The monomer–dimer gas on a three-dimensional net with coordination 3, 5, 6 and 8

The infinite net has sites A, B, C and D in each cell (r₁,r₂,r₃). The bonds are A–B, A–B(−1,0,0), A–D, A–D(0,1,0), A–D(0,0,−1), A–D(0,1,−1), B–C, C–D, C–D(1,0,0), C–D(0,−1,0), C–D(1,−1,0) and their translates, where a bare letter means cell 0. Dimers cover bonds, no two sharing a site, with activity z = 1/2. Bound the pressure p = lim (ln Z)/N per site.

Bounds are rounded outwards (lower ones down, upper ones up). Gaps and percentages come from the printed numbers.

By Heilmann–Lieb the matching polynomial's roots are real, with squares x ≤ 4(8 − 1) = 28. So p is the mean of g(x) = ½ ln(1 + (1/2)x), whose derivatives alternate in sign. By Godsil, ⟨xᵏ⟩ counts closed walks of length 2k on the tree of self-avoiding paths.

From A, the paths of 1, 2, … steps number 6, 32, 142, 764, 3338, and the closed walks of 2, 4, … steps 6, 6² + 2×2 + 4×7 = 68, 6³ + 2×6×32 + 2×2² + 4×7² + 142 = 946, then 14526 and 236182.
From B, the paths of 1, 2, … steps number 3, 14, 88, 390, 2068, and the closed walks of 2, 4, … steps 3, 3² + 2×5 + 4 = 23, 3³ + 2×3×14 + 2×5² + 4² + 88 = 265, then 3703 and 57117.
From C, the paths of 1, 2, … steps number 5, 30, 138, 716, 3126, and the closed walks of 2, 4, … steps 5, 5² + 2 + 4×7 = 55, 5³ + 2×5×30 + 2² + 4×7² + 138 = 763, then 11725 and 190859.
From D, the paths of 1, 2, … steps number 8, 36, 192, 832, 4396, and the closed walks of 2, 4, … steps 8, 8² + 4×5 + 4×4 = 100, 8³ + 2×8×36 + 4×5² + 4×4² + 192 = 1444, then 22548 and 369924.
With ten rings of 4 bonds per cell, the mean first departs from that on the tree of all non-reversing paths at k = 4: 26291/2 − 8×10/4 = 26251/2.

For k = 0, 1, …, the moments mₖ = ⟨xᵏ⟩ begin 1, 11/2, 123/2, 1709/2, 26251/2, 427041/2, 7211121/2, 125017239/2. The means of (28 − x)xᵏ begin 45/2, 185/2, 1735/2, 21601/2, 307987/2, 4746027/2.

A Gauss, Radau or Lobatto rule replaces the spectrum by a few weighted nodes with the same moments up to order K, fixing none, one or both ends of x's range as nodes. The others are the roots of a polynomial that is orthogonal under the weight which vanishes at those ends. The rule integrates a Hermite interpolant of g, whose remainder has one sign, so rules with a node at 0 give lower bounds and the others upper bounds.
K = 1: Lobatto gives (45/56) g(0) + (11/56) g(28), so p ≥ 0.265.
   Gauss gives g(11/2), so p ≤ 0.661.
K = 2: Radau gives (125/246) g(0) + (121/246) g(123/11), so p ≥ 0.463.
   Radau gives (81/86) g(37/9) + (5/86) g(28) ≈ 0.526 + 0.079, so p ≤ 0.605.
K = 3: Lobatto gives 0.4513 g(0) + 0.5297 g(347/37) + 0.01902 g(28) ≈ 0 + 0.460 + 0.026, so p ≥ 0.486.
   Gauss, from the roots of 25x² − 413x + 734, gives 0.72135 g(2.0256) + 0.27865 g(14.494) ≈ 0.2523 + 0.2940, so p ≤ 0.547.
K = 4: Radau, from the roots of 1835x² − 39277x + 154096, gives 0.3305 g(0) + 0.4854 g(5.174) + 0.1841 g(16.23) ≈ 0 + 0.310 + 0.203, so p ≥ 0.513.
   Radau, from the roots of 4385x² − 65107x + 98596, gives 0.6761 g(1.712) + 0.31792 g(13.14) + 0.0059442 g(28) ≈ 0.209 + 0.322 + 0.008, so p ≤ 0.539.
K = 5: Lobatto, from the roots of 246490x² − 4874965x + 16938561, gives 0.30365 g(0) + 0.47899 g(4.497) + 0.21543 g(15.28) + 0.0019278 g(28) ≈ 0 + 0.282 + 0.232 + 0.003, so p ≥ 0.517.
   Gauss, from the roots of 50925x³ − 1360960x² + 8752457x − 7954886, gives 0.5496 g(1.084) + 0.3218 g(8.316) + 0.1286 g(17.32) ≈ 0.119 + 0.264 + 0.146, so p ≤ 0.529.

Gaps are relative to the last row's midpoint, p ≈ 0.524, and K = 9 is skipped.
K | p ≥ | p ≤ | gap/p
6 | 0.5220 | 0.5275 | 1.0%
7 | 0.5227 | 0.5254 | 0.52%
8 | 0.5237 | 0.5250 | 0.25%
10 | 0.52413 | 0.52444 | 0.059%
11 | 0.52417 | 0.52433 | 0.031%
These rules and 11 exact moments took 6 s. The Mayer series begins 11/8 − 123/32 + 1709/96 − 26251/256 ≈ −87.21, with growing terms. Over a range of z, K = 8 gives:
z | p ≥ | p ≤
1/8 | 0.223573 | 0.223581
1/4 | 0.35346 | 0.35360
1/2 | 0.5237 | 0.5250
1 | 0.7307 | 0.7372
2 | 0.966 | 0.988
5 | 1.307 | 1.369

The covered share of the sites is ρ = ⟨zx/(1 + zx)⟩. Its derivatives in x alternate too, and the rules without the top node are Padé approximants. These are the first few.
ρ ≤ 11z/(2 + 11z) ≤ 0.7334
ρ ≥ 121z/(22 + 246z) ≥ 0.4172
ρ ≤ (275z + 1468z²)/(50 + 826z + 1468z²) ≤ 0.6079
ρ ≥ (20185z + 206342z²)/(3670 + 78554z + 308192z²) ≥ 0.5140
ρ ≤ (560175z + 8706785z² + 15909772z³)/(101850 + 2721920z + 17504914z² + 15909772z³) ≤ 0.5680
K = 11 gives 0.5495 ≤ ρ ≤ 0.5507. The Bethe approximation, which ignores rings, gives p ≈ 0.52397, and that lies 0.038% of p below the lower bound.